A one-dimensional mixture of four Bose gases with contact repulsion

Spinless particles fill an infinite line, with ħ = 1, total density 1 and pair potentials λc δ(x − x′). We bound the ground-state energy per particle, E, at λ = 0.02, 0.2, 1 and 2.

Species | Density | Mass | c with A | c with B | c with C | c with D
A (boson) | 0.2 | 1 | 6 | 1 | 1 | 3
B (boson) | 0.1 | 5 | 1 | 4 | 2 | 0
C (boson) | 0.5 | 1 | 1 | 2 | 4 | 2
D (boson) | 0.2 | 1 | 3 | 0 | 2 | 5

Bounds on E and e(γ) are rounded outwards (lower ones down, upper ones up). Gaps come from the printed numbers.

A Lieb–Liniger gas of density n, inverse mass μ and coupling g has the energy density μn³e(γ)/2, with γ = g/(μn). Here e rises from γ at weak coupling to π²/3, and is enclosed from its integral equation, at the unrounded γ. The lowest state of any symmetry is bosonic, so this is a lower bound for any set of species that share μ and g. Split H into such pieces, where the μ's of those that hold a species add to at most its 1/mass, and the g's of those that hold a pair to at most its λc. The pieces' energies add to a lower bound.

λ | Piece | n | μ | g | γ | e(γ) ≥ | Energy
0.02 | ABC | 0.8 | 0.12 | 0.02 | 0.208 | 0.1707 | 0.005244
0.02 | AD | 0.4 | 0.42 | 0.06 | 0.357 | 0.2747 | 0.003692
0.02 | BC | 0.6 | 0.08 | 0.019 | 0.396 | 0.3002 | 0.002594
0.02 | CD | 0.7 | 0.577 | 0.04 | 0.0990 | 0.08644 | 0.008554
0.02 | A | 0.2 | 0.46 | 0.04 | 0.435 | 0.3252 | 0.000598
0.02 | C | 0.5 | 0.223 | 0.001 | 0.00897 | 0.008613 | 0.000120
So E ≥ 0.02080. Unused coupling: BB 0.041, BC 0.001.
0.2 | ACD | 0.9 | 0.35 | 0.2 | 0.635 | 0.4459 | 0.05689
0.2 | AD | 0.4 | 0.33 | 0.4 | 3.03 | 1.359 | 0.01435
0.2 | BC | 0.6 | 0.2 | 0.3 | 2.50 | 1.211 | 0.02616
0.2 | CD | 0.7 | 0.3 | 0.2 | 0.952 | 0.6156 | 0.03167
0.2 | A | 0.2 | 0.32 | 0.6 | 9.38 | 2.264 | 0.00290
0.2 | C | 0.5 | 0.15 | 0.1 | 1.33 | 0.7923 | 0.00743
0.2 | D | 0.2 | 0.02 | 0.2 | 50.0 | 3.042 | 0.00024
So E ≥ 0.1396. Unused coupling: AB 0.2, BB 0.5, BC 0.1.
1 | ACD | 0.9 | 0.45 | 1 | 2.47 | 1.202 | 0.1972
1 | AD | 0.4 | 0.26 | 2 | 19.2 | 2.705 | 0.0225
1 | BC | 0.6 | 0.2 | 1.66 | 13.8 | 2.524 | 0.0545
1 | CD | 0.7 | 0.289 | 1 | 4.94 | 1.759 | 0.0872
1 | A | 0.2 | 0.29 | 3 | 51.7 | 3.049 | 0.0035
1 | C | 0.5 | 0.061 | 0.34 | 11.1 | 2.385 | 0.0091
1 | D | 0.2 | 0.001 | 1 | 5000 | 3.287 | 0.00001
So E ≥ 0.374. Unused coupling: AB 1, BB 2.34, BC 0.34.
2 | ACD | 0.9 | 0.52 | 2 | 4.27 | 1.638 | 0.3105
2 | AD | 0.4 | 0.2 | 4 | 50.0 | 3.042 | 0.0195
2 | BC | 0.6 | 0.2 | 4 | 33.3 | 2.929 | 0.0633
2 | CD | 0.7 | 0.28 | 2 | 10.2 | 2.324 | 0.1116
2 | A | 0.2 | 0.28 | 6 | 107 | 3.170 | 0.0036
So E ≥ 0.508. Unused coupling: AB 2, BB 4, DD 2.

From above, a group of species shares one Lieb–Liniger wavefunction, with μ averaged over its particles and g over its pairs. Groups that overlap are independent, and add the mean field λc n n′ for each two of their species. Separate domains divide the line; n is then the density inside one, and its energy is weighted by its share.

λ | Group | Domain (share) | n | μ | g | γ | e(γ) ≤ | Energy
0.02 | AD | 1 (1) | 0.4 | 1 | 0.085 | 0.213 | 0.1739 | 0.005565
0.02 | B | 1 (1) | 0.1 | 0.2 | 0.08 | 4.00 | 1.585 | 0.000159
0.02 | C | 1 (1) | 0.5 | 1 | 0.08 | 0.160 | 0.1345 | 0.008406
Mean field adds 0.008400, so E ≤ 0.02253.
0.2 | A | 1 (0.72) | 5/18 | 1 | 1.2 | 4.32 | 1.6481 | 0.01272
0.2 | C | 1 (0.72) | 25/36 | 1 | 0.8 | 1.15 | 0.71144 | 0.08577
0.2 | B | 2 (0.28) | 5/14 | 0.2 | 0.8 | 11.2 | 2.3892 | 0.00305
0.2 | D | 2 (0.28) | 5/7 | 1 | 1 | 1.40 | 0.82084 | 0.04188
Mean field adds 0.02778, so E ≤ 0.1712.
1 | A | 1 (0.73) | 20/73 | 1 | 6 | 21.9 | 2.767 | 0.0208
1 | C | 1 (0.73) | 50/73 | 1 | 4 | 5.84 | 1.897 | 0.2225
1 | B | 2 (0.27) | 10/27 | 0.2 | 4 | 54.0 | 3.060 | 0.0042
1 | D | 2 (0.27) | 20/27 | 1 | 5 | 6.75 | 2.014 | 0.1105
Mean field adds 0.1370, so E ≤ 0.495.
2 | A | 1 (0.74) | 10/37 | 1 | 12 | 44.4 | 3.0131 | 0.0220
2 | C | 1 (0.74) | 25/37 | 1 | 8 | 11.8 | 2.4261 | 0.2769
2 | B | 2 (0.26) | 5/13 | 0.2 | 8 | 104 | 3.1670 | 0.0047
2 | D | 2 (0.26) | 10/13 | 1 | 10 | 13.0 | 2.4859 | 0.1471
Mean field adds 0.2703, so E ≤ 0.721.

Method | λ = 0.02 | λ = 0.2 | λ = 1 | λ = 2
E ≥, pieces of one species (0.03 s per λ) | 0.01173 | 0.0714 | 0.157 | 0.187
E ≥, pieces of up to two species (0.09 s) | 0.02031 | 0.1359 | 0.339 | 0.429
E ≥, pieces of up to three species (0.1 s) | 0.02080 | 0.1396 | 0.374 | 0.508
E ≥, pieces of up to four species (0.1 s) | 0.02080 | 0.1396 | 0.374 | 0.508
E ≤, all independent | 0.02254 | 0.1795 | 0.698 | 1.268
E ≤, one group | 0.02313 | 0.1841 | 0.595 | 0.855
E ≤, all apart | 0.03949 | 0.2846 | 0.777 | 1.015
E ≤, best grouping | 0.02253 | 0.1712 | 0.495 | 0.721
best gap/upper bound | 7.7% | 18% | 24% | 30%